Testing a 2-RDM bound against second-order perturbation theory: 10 electrons in 7 orbitals of vinyl acetate

Vinyl acetate (C₄H₆O₂, SMILES C=COC(C)=O, with its heavy atoms numbered from the left). Its heavy atoms lie in the xy plane. Bond lengths in Å: C4–C5 1.50; C4–O6 1.20. We keep 10 electrons in 7 localized RHF/6-31G* orbitals, and freeze the other 36. Filled in the mean field: 1 = sp(O6), 2 = σ(C4–C5), 3 = sp(O3), 4 = πz(C4–O6), 5 = p(O6). Empty: 6 = πz*(C4–O6), 7 = σ*(C4–C5).

H = Σ h_pq E_pq + ½ Σ (pq|rs)(E_pq E_rs − δ_qr E_ps), where E_pq = a_p†a_q + b_p†b_q, and a and b annihilate up and down electrons. Our bounds are for this finite model, defined by these rounded integrals, with h_pq = h_qp, (pq|rs) = (qp|rs) = (rs|pq) and all others zero. Repulsion integrals under 5 were replaced by their mean field. All energies are in millihartree.
h11 = −5063, h22 = −3936, h33 = −3525, h44 = −4619, h55 = −4776, h66 = −3910, h77 = −2929, h12 = 24, h13 = −3, h15 = −3, h17 = −36, h23 = −43, h25 = −140, h27 = −426, h35 = −45, h37 = 19, h46 = 441, h57 = 180
(11|11) = 876, (11|22) = 262, (11|33) = 191, (11|44) = 606, (11|55) = 699, (11|66) = 450, (11|77) = 274, (22|22) = 727, (22|33) = 289, (22|44) = 346, (22|55) = 308, (22|66) = 455, (22|77) = 645, (33|33) = 885, (33|44) = 234, (33|55) = 220, (33|66) = 326, (33|77) = 283, (44|44) = 615, (44|55) = 602, (44|66) = 505, (44|77) = 348, (55|55) = 737, (55|66) = 464, (55|77) = 317, (66|66) = 548, (66|77) = 447, (77|77) = 627
(14|14) = 69, (15|15) = 98, (16|16) = 42, (17|17) = 6, (24|24) = 9, (25|25) = 5, (26|26) = 31, (27|27) = 151, (36|36) = 9, (45|45) = 29, (46|46) = 136, (47|47) = 7, (56|56) = 11, (57|57) = 16, (67|67) = 28
(11|12) = 5, (11|13) = −7, (11|17) = 19, (11|25) = 14, (11|27) = 43, (11|46) = −190, (11|57) = −69, (22|12) = −7, (22|15) = 8, (22|17) = −10, (22|23) = −16, (22|25) = −12, (22|27) = 28, (22|35) = 7, (22|46) = 89, (22|57) = 34, (33|15) = −6, (33|23) = 13, (33|27) = 36, (33|35) = −12, (33|37) = −28, (33|46) = 48, (33|57) = 6, (44|17) = 8, (44|25) = 18, (44|27) = 70, (44|35) = 7, (44|46) = −103, (44|57) = −34, (55|17) = 11, (55|25) = 20, (55|27) = 53, (55|35) = 6, (55|37) = 5, (55|46) = −142, (55|57) = −59, (66|12) = −5, (66|25) = 11, (66|27) = 107, (66|35) = 7, (66|46) = 23, (66|57) = −6, (77|12) = −5, (77|15) = 5, (77|17) = −7, (77|23) = −14, (77|25) = −10, (77|27) = 12, (77|35) = 7, (77|37) = 5, (77|46) = 79, (77|57) = 32
(14|16) = −51, (15|17) = −20, (16|26) = −8, (16|67) = −5, (17|46) = −7, (24|26) = 16, (24|47) = 7, (24|67) = 15, (25|27) = 15, (26|47) = 13, (26|67) = 28, (27|37) = −5, (27|46) = 32, (27|57) = −6, (45|56) = −15, (45|67) = 5, (46|57) = 33, (47|67) = 12

To see why a bound on the energy E of the lowest singlet is loose, we weaken the correlation. Let F = Σ ε_p n_p, where ε is the diagonal of the Fock matrix, and replace H by F + λ(H − F). Does the bound get the energy right to second order in λ, and which conditions make it do so? The variational 2-RDM (two-electron reduced density matrix) lower bound, or bootstrap, is a semidefinite program. Its unknowns are the one- and two-body moments (expectation values), and it minimizes ⟨H⟩ under conditions that the true state meets. The moments that it finds, the minimizer, need not be those of any state. They can be taken real, and averaged over spin rotations and the changes of orbitals' signs that leave H unchanged. We start with the sum rules ⟨N⟩ = 10, ⟨E_pq N⟩ = 10⟨E_pq⟩ and ⟨S²⟩ = 0, and with ⟨O†O⟩ ≥ 0 for every O that removes two electrons (the P condition), adds two (Q) or moves one (G). At each step we try further conditions, shortlist them by their results, and from that list keep the cheapest that gains at least two thirds as much as the best, as λ → 0 when we aim at weak coupling and otherwise at λ = 1.

For orbital 1, say, α1 = a1†a1, β1 = b1†b1, α1′ = 1 − α1, n1 = E11, m1 = 2 − n1, S1 is its spin, and z1 projects on zero occupation. A configuration lists the number of electrons in each orbital. The upper bound comes from a trial state, here the lowest singlet eigenvector, at −25426.715. Its main configurations, with their weights rounded down, are 2222200 96.9%, 2220220 1.8%, 2022202 0.57%, 2221210 0.25%, 2221111 0.15%, 2121211 0.12%. Numbers are computed in floating point unless they are called proved. Proved bounds are rounded outwards. Unproved energies and gains can be off by 1 in their last digit, as we round them so that they add up. Working uses the printed numbers, an expectation value given without working uses the unrounded moments, and a 0 may be a small number rounded.

The ε_p = h_pp + Σ_i [2(pp|ii) − (pi|pi)], summed over filled i, are −838, −813, −772, −535, −513, 261 and 625. The mean-field determinant has ⟨H⟩ = −25390.
Second-order perturbation theory lowers the energy by λ² times the sum over excitations of a squared matrix element divided by the rise in F. That is 136²/1592 ≈ 11.62 for 44→66, 151²/2876 ≈ 7.93 for 22→77, 4·33²/1934 ≈ 2.25 for 45→67, 4(13² − 13·32 + 32²)/2234 ≈ 1.39 for 24→67, 42²/2198 ≈ 0.80 for 11→66, 31²/2148 ≈ 0.45 for 22→66, 16²/2276 ≈ 0.11 for 55→77, 4·7²/2259 ≈ 0.09 for 14→67 and 0.27 for the rest, which add up to 24.91.

At λ = 1, ½ and ¼, the lowest singlet's energy less the determinant's, divided by λ², is −36.715, −29.296 and −26.849. The gaps that P, Q and G leave, divided by λ², are 1.469, 0.866 and 0.710. Their limit as λ → 0 comes from another semidefinite program, for the first- and second-order changes in the moments, and is 0.616. It isn't zero, so P, Q and G get even the second-order energy wrong.

Step 1. We aim at weak coupling, and look at λ = ¼, with the lowest eigenvector there as the trial state. We show a few of the moments, rounded, in units of 10⁻⁶. We mostly pick ones that differ a lot from the trial state's, or that a test below depends on.
moment | meaning | trial state | minimizer
z2 | σ(C4–C5) empty | 217 | 234
m2m4 | holes in σ(C4–C5) times holes in πz(C4–O6) | 44 | 158
n6n7 | electrons in πz*(C4–O6) times electrons in σ*(C4–C5) | 122 | 292
S2·S7 | spin correlation of σ(C4–C5) and σ*(C4–C5) | −23 | −20
E64² | a pair from πz(C4–O6) to πz*(C4–O6) | −46734 | −47534
E72² | a pair from σ(C4–C5) to σ*(C4–C5) | −28496 | −29492
E42E76 | electrons from σ(C4–C5) to πz(C4–O6) and from πz*(C4–O6) to σ*(C4–C5) | −409 | −567
Against the trial state, the minimizer changes the terms of H that move no electrons by +0.046. Among the others, it saves most on moving a pair from σ(C4–C5) to σ*(C4–C5) (−0.038), then a pair from πz(C4–O6) to πz*(C4–O6) (−0.027), then two electrons from σ(C4–C5) and πz(C4–O6) to πz*(C4–O6) and σ*(C4–C5) (−0.025).
With K = n6 + n7 electrons excited, ⟨K(K − 1)⟩/⟨K⟩ would be 1 for double excitations alone. It is 1.00 in the trial state and 1.20 in the minimizer, whose excitations come in larger bunches.

To leading order, a double excitation's probability is the square of its amplitude, the moment that moves two electrons from given filled to given empty spin orbitals. So the sum of those squares, divided by half the number of excited electrons, should be at most 1 to that order. It is 0.995 in the trial state and 1.027 in the minimizer, which gets more amplitude than it pays for in excited electrons.

To find the numbered tests, we scan thousands of simple inequalities at the minimizer, and pick a few that it breaks, favouring short ones with a large estimated gain.

Erdahl's T2 condition is ⟨O†O + OO†⟩ ≥ 0 for any sum O of products of a creator followed by two annihilators. The three-body terms cancel.
(1) This tests the amplitude for moving two electrons from σ(C4–C5) and πz*(C4–O6) to πz(C4–O6) and σ*(C4–C5) with the T2 operators u = b2†a2a7, v = b2†a4a6 and w = b4†a2a6, writing (u,v) for ⟨u†v + vu†⟩.
(u,u) = ⟨α2β2′α7 + α2′β2α7′⟩ = ⟨α2′ − α2′β2′ − α2′α7 + β2′α7⟩ = 244 − 234 − 240 + 227 = −3, which is already impossible
(v,v) = ⟨β2′α4α6 + β2α4′α6′⟩ = ⟨α4′ − β2′α4′ + β2′α6 − α4′α6⟩ = 627 − 45 + 66 − 626 = 22
(w,w) = ⟨α2β4′α6 + α2′β4α6′⟩ = ⟨α2′ − α2′β4′ − α2′α6 + β4′α6⟩ = 244 − 45 − 53 + 576 = 722
(u,v) = ⟨a2†a7†a6a4⟩ = 0
(u,w) = ⟨−a7†b4†b2a6⟩ = 115
(v,w) = ⟨−a4†b4†b2a2⟩ = −98
For O = 7u − 3v − w, (O,O) = 49(−3) + 9(22) + 722 − 42(0) − 14(115) + 6(−98) = −1425, which is impossible. The trial state gives 106.

(2) X = β2′ + α7 − α2′ takes integer values, so X(X − 1) ≥ 0.
⟨½X(X − 1)⟩ = ⟨α2′ − α2′β2′ − α2′α7 + β2′α7⟩ = 244 − 234 − 240 + 227 = −3, which is impossible. The trial state gives 8. Mixing in 3/11 ≈ 27% of the trial state would repair it, so alone it can close at most that much of the gap.

T1 is like T2, but for products of three annihilators. T2′ extends T2 by letting each of its two squares add its own single annihilators, on any of the same orbitals, to O. Braces limit O to some orbitals. Three sets in braces give the orbitals for each of O's three factors. Doublet or quartet limits O to that spin. We can ask that a few orbitals have a positive reduced density matrix, with only the electron numbers and spins that the other orbitals can complete. Its higher moments are new unknowns, shared with any other condition on those orbitals.
A condition's cost is its number of Lagrange multipliers: one for an equation or inequality, and r(r + 1)/2 for each spin block with r rows, which makes 3724 for P, Q and G.
Several candidates are chosen in advance, with each factor on all the filled or all the empty orbitals. They include two blocks of T2′ that we already expect, together, to get the second order right. To search for good orbitals for another condition, we estimate the gains of many choices at the λ that we look at, solve with up to three of the most promising, and list the best at that λ. Other candidates may just take the orbitals of a numbered test. In all we solve with 17 conditions, and list 13.
condition | cost | gap/λ² at 1 | at ½ | at ¼ | as λ → 0
(2) alone | 1 | 1.469 | 0.866 | 0.702 | 0.592
(1) with any coefficients | 6 | 0.933 | 0.343 | 0.233 | 0.198
T2 on {1,2,3,4,5}†{6,7}{6,7} | 225 | 1.469 | 0.866 | 0.710 | 0.616
density matrix of {2,4,6,7} | 507 | 0.153 | 0.062 | 0.038 | 0.030
T2′ on {1,2,3,4,5}†{6,7}{6,7} | 610 | 0.887 | 0.279 | 0.146 | 0.070
quartet T1 | 630 | 1.469 | 0.866 | 0.710 | 0.616
T1 on {2,4,5,6,7} | 875 | 0.394 | 0.180 | 0.159 | 0.188
T2 on {6,7}†{1,2,3,4,5}{6,7} | 1030 | 1.201 | 0.619 | 0.488 | 0.430
doublet T2 on {2,4,6,7} | 2080 | 0.520 | 0.251 | 0.184 | 0.166
T2′ on {6,7}†{1,2,3,4,5}{1,2,3,4,5} | 2290 | 1.276 | 0.548 | 0.309 | 0.149
T2′ on {2,4,5,6,7}†{2,4}{4,6,7} | 2470 | 0.541 | 0.220 | 0.153 | 0.132
T2′ on {1,2,3,4,5}†{6,7}{6,7} plus T2′ on {6,7}†{1,2,3,4,5}{1,2,3,4,5} | 2900 | 0.863 | 0.257 | 0.112 | 0.000
T2 on {1,2,3,4,5}†{1,2,3,4,5}{6,7} | 6325 | 0.608 | 0.136 | 0.063 | 0.040
The cheapest that gets the second order right, to these digits, is T2′ on {1,2,3,4,5}†{6,7}{6,7} plus T2′ on {6,7}†{1,2,3,4,5}{1,2,3,4,5}. We keep (1) with any coefficients.

Step 2. We aim at weak coupling, and look at λ = ¼, with the lowest eigenvector there as the trial state. The unit is now 10⁻⁷.
moment | meaning | trial state | minimizer
m1m2 | holes in sp(O6) times holes in σ(C4–C5) | 21 | 899
m2n7 | holes in σ(C4–C5) times electrons in σ*(C4–C5) | 8592 | 8916
m5n7 | holes in p(O6) times electrons in σ*(C4–C5) | 901 | 1281
n6n7 | electrons in πz*(C4–O6) times electrons in σ*(C4–C5) | 1223 | 2866
E61² | a pair from sp(O6) to πz*(C4–O6) | −94911 | −102826
⟨K(K − 1)⟩/⟨K⟩ is 1.18, against 1.00 in the trial state.

The ratio of squared amplitudes to excited pairs is now 1.003.

(3) This tests the amplitude for moving an electron from σ(C4–C5) to p(O6) with the T1 operators u = b2a5a7, v = a2b2a7 and w = a4b4a7.
(u,u) = ⟨β2α5α7 + β2′α5′α7′⟩ = ⟨α7 + β2′α5′ − β2′α7 − α5′α7⟩ = 2713 + 108 − 2178 − 486 = 157
(v,v) = ⟨α2β2α7 + α2′β2′α7′⟩ = ⟨α7 + α2′β2′ − α2′α7 − β2′α7⟩ = 2713 + 2158 − 2280 − 2178 = 413
(w,w) = ⟨α4β4α7 + α4′β4′α7′⟩ = ⟨α7 + α4′β4′ − α4′α7 − β4′α7⟩ = 2713 + 5531 − 366 − 383 = 7495
(u,v) = ⟨a5†a2β2′ − a5†a2α7⟩ = 121 − (−106) = 227
(u,w) = ⟨−a5†b2†b4a4⟩ = −91
(v,w) = ⟨a4†b4†b2a2⟩ = 997
For O = 9u − 7v + w, (O,O) = 81(157) + 49(413) + 7495 − 126(227) + 18(−91) − 14(997) = −3749, which is impossible. The trial state gives 9025.

We solve with 13 conditions, and list 9.
condition | cost | gap/λ² at 1 | at ½ | at ¼ | as λ → 0
T1 on {2,4,5,7} | 220 | 0.756 | 0.292 | 0.206 | 0.177
density matrix of {2,4,6,7} | 507 | 0.153 | 0.062 | 0.038 | 0.030
density matrices of {1,2,5,7} and {2,4,6,7} | 1014 | 0.123 | 0.028 | 0.009 | 0.001
T2 on {6,7}†{1,2,3,4,5}{6,7} | 1030 | 0.868 | 0.339 | 0.231 | 0.192
T2′ on {6,7}†{1,2,3,4,5}{1,2,3,4,5} | 2290 | 0.811 | 0.302 | 0.161 | 0.058
T1 on {1,2,4,5,6,7} | 2695 | 0.259 | 0.105 | 0.079 | 0.079
T2′ on {1,2,3,4,5}†{6,7}{6,7} plus T2′ on {6,7}†{1,2,3,4,5}{1,2,3,4,5} | 2900 | 0.707 | 0.210 | 0.095 | 0.000
T2′ on {1,2,4,5,6,7}†{4,7}{2,4,6,7} | 4035 | 0.381 | 0.195 | 0.146 | 0.126
T2 on {1,2,3,4,5}†{1,2,3,4,5}{6,7} | 6325 | 0.608 | 0.136 | 0.063 | 0.040
The cheapest that gets the second order right, to these digits, is T2′ on {1,2,3,4,5}†{6,7}{6,7} plus T2′ on {6,7}†{1,2,3,4,5}{1,2,3,4,5}. We keep the density matrix of {2,4,6,7}.

Step 3. We aim at full strength, and look at λ = 1. The unit is now 10⁻⁶.
moment | meaning | trial state | minimizer
n6 | electrons in πz*(C4–O6) | 43777 | 44068
z5 | p(O6) empty | 87 | 137
S3·S5 | spin correlation of sp(O3) and p(O6) | 0 | 11
E32 | an electron from σ(C4–C5) to sp(O3) | 741 | 817
E64² | a pair from πz(C4–O6) to πz*(C4–O6) | −267639 | −268362
Against the trial state, the minimizer changes the terms of H that move no electrons by +0.323. Among the others, it saves most on moving a pair from πz(C4–O6) to πz*(C4–O6) (−0.098), then a pair from p(O6) to σ*(C4–C5) (−0.069), then two electrons from πz(C4–O6) and p(O6) to πz*(C4–O6) and σ*(C4–C5) (−0.059).

(4) This tests the amplitude for moving an electron from σ(C4–C5) to sp(O3) with the T2 operators u = b3†a3b5, v = b3†a2b5 and w = b2†a3b5.
(u,u) = ⟨α3β3′β5 + α3′β3β5′⟩ = ⟨β3′ − α3′β3′ + α3′β5′ − β3′β5′⟩ = 46 − 21 + 9 − 16 = 18
(v,v) = ⟨α2β3′β5 + α2′β3β5′⟩ = ⟨β3′ − α2′β3′ + α2′β5′ − β3′β5′⟩ = 46 − 24 + 71 − 16 = 77
(w,w) = ⟨β2′α3β5 + β2α3′β5′⟩ = ⟨β2′ − β2′α3′ − β2′β5′ + α3′β5′⟩ = 6961 − 24 − 22 + 9 = 6924
(u,v) = ⟨a3†a2β3′ − a3†a2β5′⟩ = 1 − 10 = −9
(u,w) = ⟨−b3†b2 + b3†b2α3′ + b3†b2β5′⟩ = −408 + 1 + 18 = −389
(v,w) = ⟨−a3†b3†b2a2⟩ = −61
For O = 16u + 2v + w, (O,O) = 256(18) + 4(77) + 6924 + 64(−9) + 32(−389) + 4(−61) = −1428, which is impossible. The trial state gives 461.

We solve with 11 conditions, and list 7.
condition | cost | gap/λ² at 1 | at ½ | at ¼ | as λ → 0
density matrix of {2,3,5} | 91 | 0.148 | 0.058 | 0.036 | 0.030
density matrix of {1,2,5,7} | 507 | 0.123 | 0.028 | 0.009 | 0.001
T2′ on {1,2,3,4,5}†{6,7}{6,7} | 610 | 0.152 | 0.053 | 0.023 | 0.005
T2 on {6,7}†{1,2,3,4,5}{6,7} | 1030 | 0.153 | 0.062 | 0.038 | 0.030
quartet T2 on {1,2,4,5,6,7} | 4095 | 0.095 | 0.024 | 0.007 | 0.002
T2 on {1,2,3,4,5}†{1,2,3,4,5}{6,7} | 6325 | 0.144 | 0.042 | 0.017 | 0.007
T2′ on {1,2,4,5,7}†{4,6,7}{2,4,5,6} | 7363 | 0.091 | 0.044 | 0.022 | 0.012
The tightest as λ → 0 is the density matrix of {1,2,5,7}, but at λ = 1 it is T2′ on {1,2,4,5,7}†{4,6,7}{2,4,5,6}. We keep quartet T2 on {1,2,4,5,6,7}.

At λ = 1 the gap is now 0.095, and the error in the second-order energy has gone from 0.616 to 0.002. Leaving out each addition in turn would lose 0.000, 0.025 and 0.058 at λ = 1. For comparison, P, Q and G would leave 0.188 with all of T1 at a cost of 6958, or 0.005 with all of T2′ at a cost of 74781.

For the conditions that we kept, the Lagrange multipliers write H as a constant plus terms with nonnegative expectation values (a sum-of-squares certificate, too long to print). Rounding them and the trial state, checking in exact arithmetic and rounding the result outwards proves −25426.810 ≤ E ≤ −25426.715.
Evaluating the certificate in the trial state shows where the remaining gap is, rounded so as to add up: 0.008 in P, 0.014 in Q, 0.044 in G, 0.008 in the density matrix of {2,4,6,7} and 0.021 in quartet T2 on {1,2,4,5,6,7}. The other condition has under 0.001.